How much do the electrons of Kr¹³⁺ repel?

Kr¹³⁺ (vanadium-like krypton) has 23 electrons and a fixed nucleus, with H = Σᵢ(−½∇ᵢ² − 36/rᵢ) + W (continuum, nonrelativistic, atomic units), where W sums 1/rᵢⱼ over 253 pairs. Bound ⟨W⟩ and ⟨Σ1/rᵢ⟩ in an exact ground state, of energy E.

Bounds are rounded outwards (lower ones down, upper ones up). The gap and percentages come from the printed numbers.

The Hartree–Fock determinant [Ar] 3d⁵ ⁶S gives E ≤ −2677.1. So for any number t, a lower bound L on H + tW gives, in the ground state, t⟨W⟩ ≥ L − E ≥ L + 2677.1. Smearing the 23 electrons to Gaussians of width s lowers their repulsion, and their difference from a screening charge (charges q shaped like exp(−r²/a²)) has a positive Coulomb energy. Dropping that square gives Onsager's inequality W ≥ Σᵢu(rᵢ) − D, with u(r) = maxₛ[Σq erf(r/√(a² + s²))/r − 1/(√(2π)s)] and D = ΣΣqq′/√(π(a² + a′²)). That leaves independent electrons, whose lowest levels we add up. At t = 0, (q, a) = (1.7, 0.042), (5.7, 0.12), (7.3, 0.31), (8.2, 0.51) gives D ≤ 773.23 (the unrounded sum of self-energies near 27.5, 108, 68.6, 52.6 and cross terms near 86.0, 44.8, 30.7, 141, 101, 113). At a few radii, with one term for each Gaussian and the smeared electron's self-energy last, adding the terms as rounded:

r | best s | u(r) | screened charge 36 − ru
0.02 | 0.029 | 36 + 52 + 26 + 18 − 14 = 118 | 33.6
0.05 | 0.037 | 27.0 + 48.6 + 26.2 + 18.0 − 10.8 = 109.0 | 30.6
0.1 | 0.054 | 16.3 + 40.9 + 25.3 + 17.8 − 7.4 = 92.9 | 26.7
0.2 | 0.088 | 8.5 + 26.9 + 22.6 + 17.0 − 4.5 = 70.5 | 21.9
0.5 | 0.19 | 3.40 + 11.38 + 13.84 + 13.22 − 2.10 = 39.74 | 16.1
1 | 0.42 | 1.70 + 5.69 + 7.25 + 7.94 − 0.95 = 21.63 | 14.4

Lower bounds on the filled levels of −½∇² − 36/r + u are 1s² −536.65, 2s² −84.61, 2p⁶ −78.84, 3s² −23.49, 3p⁶ −21.32, 3d⁵ −17.42, so E ≥ −1977.56 − 773.23 ≥ −2750.8. That gap, 73.7 or 2.8% of the upper bound's size, gets divided by t, so t can't be small, while a large t distorts the atom.

The ground state's kinetic energy is |E| (virial theorem), so rescaling it gives the sharper 2|E| − t⟨W⟩ ≤ 2√(|E||L|). As |E| − √(|E||L|) grows with |E| here, 2677.1 may stand for |E|. The table shows both versions.

t | L | ⟨W⟩, plain | ⟨W⟩, rescaled
−1 | −3528.0 | ≤ 851 | ≤ 793
−0.95 | −3484.6 | ≤ 850 | ≤ 795
−0.7 | −3273.9 | ≤ 853 | ≤ 810
−0.5 | −3114.2 | ≤ 875 | ≤ 842
−0.2 | −2889.9 | ≤ 1064 | ≤ 1044
0.15 | −2652.3 | ≥ 165 | ≥ 165
0.3 | −2558.9 | ≥ 394 | ≥ 398
0.5 | −2443.2 | ≥ 467 | ≥ 478
0.7 | −2340.5 | ≥ 480 | ≥ 497
1 | −2216.0 | ≥ 461 | ≥ 482
1.5 | −2058.1 | ≥ 412 | ≥ 439

At t = −1, the repulsion is gone, and L = −36²(2/2 + 8/8 + 13/18). Hence ⟨W⟩ ≤ 2(2677.1 − √(2677.1 × 3528.0))/(−1) ≤ 793.

At t = 0.7, with u and D multiplied by 1.7, (q, a) = (1.8, 0.044), (6.5, 0.14), (9.1, 0.48), (4.7, 1.4) gives 1.7D ≤ 936.04 (the unrounded sum of self-energies near 49.9, 205, 117, 10.7 and cross terms near 153, 65.2, 11.6, 227, 41.7, 55.4) and, per electron, the lower bounds 1s² −489.69, 2s² −54.67, 2p⁶ −46.61, 3s² −6.06, 3p⁶ −3.80, 3d⁵ −0.22, so H + tW ≥ −1404.40 − 936.04 ≥ −2340.5. Hence ⟨W⟩ ≥ 2(2677.1 − √(2677.1 × 2340.5))/0.7 ≥ 497.

So 497 ≤ ⟨W⟩ ≤ 793, around the determinant's 728. The width is 41% of that value and 4.0 times the energy gap, and rescaling removed 20% of the plain interval. The virial theorem also gives 36⟨Σ1/rᵢ⟩ = ⟨W⟩ + 2|E|, so ⟨Σ1/rᵢ⟩ is between (497 + 5354.2)/36 ≥ 162.5 and (793 + 5501.6)/36 ≤ 174.9. The determinant has 2 × 35.50 + 2 × 7.93 + 6 × 7.89 + 2 × 2.81 + 6 × 2.71 + 5 × 2.57 ≈ 168.9, subshell by subshell. The ratio of repulsion to nuclear attraction, ⟨W⟩/(⟨W⟩ + 2|E|), lies between 0.082 and 0.130.